Boundary terms in a cluster bound for the Hubbard model with exchange on the square lattice with flux π at n = 1/4

Spin-½ electrons move on an infinite two-dimensional lattice with sites A and B in each cell. Each cell's bonds, with the far end's cell offset in brackets, are of two types:
  α: A–B, B–A(1,0), with t = 1
  β: A–A(0,1), with t = 1; B–B(0,1), with t = −1
Each site has four bonds.

  H = Σ_bonds [−t T_ij + J S_i·S_j] + Σ_sites U d_i,

with T_ij = Σ_σ (c†_iσ c_jσ + h.c.), n_i = n_i↑ + n_i↓, d_i = n_i↑ n_i↓ and S_i the spin at i. Here J = 0.4 and U = 8. There are n = 1/4 electrons per site, or 1/2 per cell, and e is the ground-state energy per site.

Take the cluster B00 A01 B01 B02 A11, with sites numbered 1 to 5 in that order. Sites are named by position, so B10 is site B of cell (1,0). Which equalities between the means of equivalent operators raise its lower bound on e most, once the weights of H's own terms are optimized?

Bounds are rounded outwards (lower ones down, upper ones up). Gaps and percentages come from the printed numbers.

Averaging a ground state over the lattice's symmetries keeps its energy and gives equivalent terms equal means. All sites are equivalent. Symmetries may change signs of c, so within a type a hopping on a bond of opposite t counts with a minus sign. So if a cluster operator h has the same total coefficient, for each type of term, as one cell of H − μ Σ n_i, then 2e − 0.5μ = ⟨h⟩, which is at least the lowest level λ of h over all sectors of particle number and Sᶻ. Each bound has its own best μ, and a cluster's means refer to a mixture of the lowest states of h with the right density. The cluster has the bonds α 23 35, β 13 34. Equal weights give
  h = −(T_23 + T_35) + (T_13 + T_34) + 3.2(d_1 + d_2 + d_3 + d_4 + d_5) + 0.4(S_1·S_3 + S_2·S_3 + S_3·S_4 + S_3·S_5) − μ[0.4(n_1 + n_2 + n_3 + n_4 + n_5)],
and e ≥ −1.1880 at μ ≈ −3.76. The largest sector has 100 states. Some of the means that should agree are (uncertified)
  d_1 0.002, d_2 0.002, d_3 0.026;
  n_1 0.169, n_2 0.169, n_3 0.573.
The optimized weights, at μ = −3.36, round to
  h = −2(T_23 + T_35)/2 + 2(T_13 + T_34)/2 + 0.8(S_2·S_3 + S_3·S_5)/2 + 0.8(S_1·S_3 + S_3·S_4)/2 + 4.03(d_1 + d_4)/2 + 4.03(d_2 + d_5)/2 + 7.94 d_3 + 1.57(n_1 + n_4)/2 + 1.57(n_2 + n_5)/2 + 3.58 n_3.
With 0, 1, 2, … electrons the lowest levels are about 0.00, −0.257, −0.258, 0.70, 1.63, 3.24, 5.98, 8.71, 11.44, 17.48, 29.44. The proved minimum gives e ≥ [−0.2583 − 3.36 × 0.5]/2 ≥ −0.9692. A separate certificate, not shown, has less rounded coefficients, and its own minimum over all particle numbers gives −0.9688.

Upper bounds come from trial states. Uncorrelated sites, filled at random so as to minimize just the on-site terms, have energy 0. A Hartree–Fock state (local spins up to 0.12, a net spin of 0.12 per site) gives e ≤ −0.5813. Separate strips holding 7/8 of the bonds, in matrix-product states of bond dimension 50, give e ≤ −0.5617. A gap is the distance from a lower bound to −0.5813, relative to the energy 0.5813 gained over the uncorrelated sites.

If operators F and G are equivalent in the lattice, a multiple of F − G may be added to h, and the best one forces ⟨F⟩ = ⟨G⟩. The sign changes can also make a mean vanish. Such operators are left out here, although forcing them to zero may gain more than any of these relations. Below, operators are averaged over the permutations generated by (2 5) and (1 4). We write X_ij = Σ_σ (c†_iσ c_jσ + h.c.) n_i,−σ. For the type of operator whose means disagree most, among simple ones on up to three orbitals, imposing just the most violated relation gives
  −X_21 − X_12, with mean 0.048: e ≥ −0.9396.
Each step below makes such trials and keeps the best, reoptimizing all coefficients. An arrow is a translation, and ~ another symmetry.
step | F | G | their sites | ⟨F⟩, ⟨G⟩ before | both after | lower bound | its rise as a share of the starting gap
1 | −X_21 | X_12 | A01 B00 ~ B00 A01 | 0.024, −0.024 | 0.000 | −0.9396 | 7.5%
2 | X_32 | X_23 | B01 A01 ~ A01 B01 | 0.013, 0.002 | 0.012 | −0.9376 | 0.5%
3 | X_13 | X_31 | B00 B01 ~ B01 B00 | 0.010, −0.010 | 0.000 | −0.9264 | 2.9%

Optimizing the weights of H's terms imposes 4 relations and gives −0.9688. Whole families add to that:
family | more relations | lower bound | share of that gap closed
+ X_ij | 3 | −0.9264 | 11%
+ the families on up to two orbitals together | 6 | −0.9264 | 11%
The single family's largest mismatch at the optimized weights is −X_21 0.024 against X_12 −0.024.
The family n_i d_j, with three relations, gains next to nothing alone and has no row. The last row took 0.1 s from a warm start, and the three chosen relations reach 100% of its gain over their starting point.

The gap 0.3451 of the best bound splits among the terms of H by the difference of their uncertified means (each T as on the first bond of its type):
term | coefficient per site | mean in the bound | in the best trial state | part of the gap
d_i | 8 | 0.0000 | 0.0000 | 0.0000
T_ij on α bonds | −1 | 0.4576 | 0.2947 | 0.1629
S_i·S_j on α bonds | 0.4 | −0.0138 | 0.0102 | 0.0096
T_ij on β bonds | −1 | 0.4576 | 0.2948 | 0.1628
S_i·S_j on β bonds | 0.4 | −0.0138 | 0.0102 | 0.0096
These approximate parts add up to 0.3449.

Result: −0.9264 ≤ e ≤ −0.5813, a gap of 59%. The lower bound comes from step 3, by a separate certificate that is not shown.